The vertical singlet–triplet gap of HOO⁺, by partitioning

HOO⁺ lies in the yz plane, with z pointing from O to O′ and H on the +y side. It has O–H = 1.03 Å, O–O′ = 1.22 Å and ∠HOO′ = 117°. Ĥ is the Coulomb Hamiltonian of 12 electrons (4 more are frozen) in 9 orbitals: 3a′² 4a′² 5a′² 6a′² 1a″² 7a′¹ 2a″¹ of Hartree–Fock (ROHF) in cc-pVDZ, and the 2 virtual combinations closest to the STO-3G space. Its rounded integrals define a finite-basis problem, not the continuum one. Energies are in mEh, with totals counted from E(ROHF) = −149.792 Eh. The spin-averaged Fock levels are 3a′ −2055, 4a′ −1543, 5a′ −1184 (45% on O′), 6a′ −1082 (74% on O), 1a″ −1080 (66% on O), 7a′ −659 (88% on O′), 2a″ −613 (66% on O′), 8a′ 56 (57% on H) and 9a′ 203 (50% on O). Percentages are uncertified weights of orbitals on atoms and, below, of vectors in excitations i → a of the ROHF determinant (only the largest are listed). The active orbitals are then relaxed to minimize the mean energy of the two states below (CASSCF), and keep their names.

Bound G = E(triplet) − E(singlet) between the lowest states of each spin in these orbitals (labels in Cs), from growing sets of perturbatively selected configurations. Bounds are rounded outwards. Widths are taken from the printed bounds; other table entries, intermediate steps and diagnostics use unrounded values.

As an exception, the bounds on G come from the printed bounds on the two energies. The Ritz bound U is rounded up.

Each set starts from the heaviest configuration in its spin's lowest state, as found by an untimed diagonalization. The kept configurations give a Ritz bound U, with residual r. Replacing Ĥ's block among the others by anything smaller gives a lower bound, as a small Schur complement. Two choices are a flat floor q, and a scaled diagonal U + κ(D − U), with D each configuration's mean energy. The best q and κ are found from that whole block, and proved by Cholesky factorizations. For small r, the scaled bound is usually about U − e₂/κ, where e₂ = Σr²/(D − U) is the second-order correction.

The singlet (1316 ¹A′ states) starts from 2a″ → 7a′. Left outside is a state that is 78% 7a′ → 2a″, too low for a useful κ. With a residual norm of 594.40 and q = 6, the flat bound is 31.49 − √(25.49² + 594.40²) ≈ −563.5.
kept | ms | U | ‖r‖ | q | flat bound | e₂ | κ | scaled bound | state that limits κ
1 | 1300 | 57.0 | 594 | 6 | −563.5 | – | – | – | 78% 7a′ → 2a″
7 | 3100 | −24.1 | 444 | 241 | −358.8 | 92.7 | 0.41 | −208.3 | 35% 1a″ → 7a′
25 | 1800 | −66.3 | 345 | 243 | −310.1 | 46.8 | 0.46 | −163.3 | 68% 6a′ → 2a″
87 | 1200 | −106.1 | 184 | 343 | −280.6 | 10.8 | 0.54 | −129.2 | 36% 6a′² → 7a′ 2a″
244 | 1300 | −114.2 | 97.0 | 754 | −128.3 | 2.56 | 0.65 | −118.7 | 6.7% 5a′ 7a′ → 2a″ 8a′
592 | 2300 | −116.55 | 40.6 | 1115 | −118.09 | 0.401 | 0.69 | −117.18 | 16% 3a′ 7a′ 2a″ → 8a′² 9a′
With 244 kept, the scaled bound is 1.7 under the uncertified −116.972, and the flat one 11. Plain U − e₂ is no bound: with 7 kept it gives −116.8, above that −116.972.

The triplet (1722 ³A″ states) starts from ROHF's occupations. Its largest second-order terms are 22.8 (5a′ 1a″ → 2a″ 9a′), 10.9 (6a′ 1a″ → 7a′ 2a″) and 10.7 (5a′ 6a′ → 7a′ 9a′). With a residual norm of 507.56 and q = 107, the flat bound is 57.81 − √(49.19² + 507.56²) ≈ −452.2.
kept | ms | U | ‖r‖ | q | flat bound | e₂ | κ | scaled bound | state that limits κ
1 | 3400 | 8.7 | 508 | 107 | −452.2 | 153 | 0.23 | −330.7 | 67% 6a′ → 7a′
8 | 6200 | −24.9 | 429 | 127 | −394.3 | 98.0 | 0.32 | −242.5 | 59% 6a′ → 7a′
30 | 4000 | −58.9 | 356 | 412 | −257.6 | 54.9 | 0.45 | −174.0 | 38% 7a′ → 8a′
105 | 3700 | −93.7 | 228 | 436 | −192.9 | 20.2 | 0.49 | −136.4 | 37% 7a′ → 8a′
306 | 4500 | −110.8 | 108 | 546 | −132.8 | 3.38 | 0.62 | −116.8 | 39% 1a″ 2a″ → 7a′ 9a′
780 | 6100 | −113.78 | 44.1 | 569 | −117.30 | 0.485 | 0.65 | −114.58 | 44% 1a″ 2a″ → 7a′ 9a′
With 306 kept, the scaled bound is 2.5 under the uncertified −114.270, and the flat one 19. Plain U − e₂ is no bound: with 30 kept it gives −113.8, above that −114.270. Ignoring the signs outside the kept 306, as Gershgorin's discs do, would cut κ from 0.62 to −0.63.

Factorizations show that no other symmetry of either spin in this space falls below its bound. Row by row, with the better lower bound, G lies in [−387.7, 572.2], [−218.4, 183.4], [−107.7, 104.4], [−30.3, 35.5], [−2.6, 7.9] and [1.97, 3.40]. The last is [0.053, 0.093] eV, with a width of 53% of the uncertified |G| = 2.702 mEh. In this space the singlet is lower, as row 6 is the first to show, although the starting configurations, 48.3 apart, have the opposite order.

Varying ∠HOO′, with new orbitals and about 45% kept:
∠HOO′ | singlet | energy | triplet | energy | G
90° | ¹A′, 88% 2a″ → 7a′ | [−103.27, −102.81] | ³A″, 92% ROHF's occupations | [−101.81, −101.14] | [1.00, 2.13]
110° | ¹A′, 88% 2a″ → 7a′ | [−119.47, −118.94] | ³A″, 92% ROHF's occupations | [−115.16, −114.41] | [3.78, 5.06]
117° | ¹A′, 88% 2a″ → 7a′ | [−117.18, −116.55] | ³A″, 91% ROHF's occupations | [−114.58, −113.78] | [1.97, 3.40]
130° | ¹A′, 87% 2a″ → 7a′ | [−103.96, −103.33] | ³A″, 91% ROHF's occupations | [−108.16, −107.35] | [−4.83, −3.39]
150° | ¹A′, 85% 2a″ → 7a′ | [−69.36, −68.80] | ³A″, 91% ROHF's occupations | [−90.26, −89.61] | [−21.46, −20.25]
170° | ¹A′, 69% 2a″ → 7a′ | [−37.60, −37.20] | ³A″, 91% ROHF's occupations | [−74.07, −73.69] | [−36.87, −36.09]

So G is higher at 110° than at any other value shown, and it has opposite signs at 117° and 130°.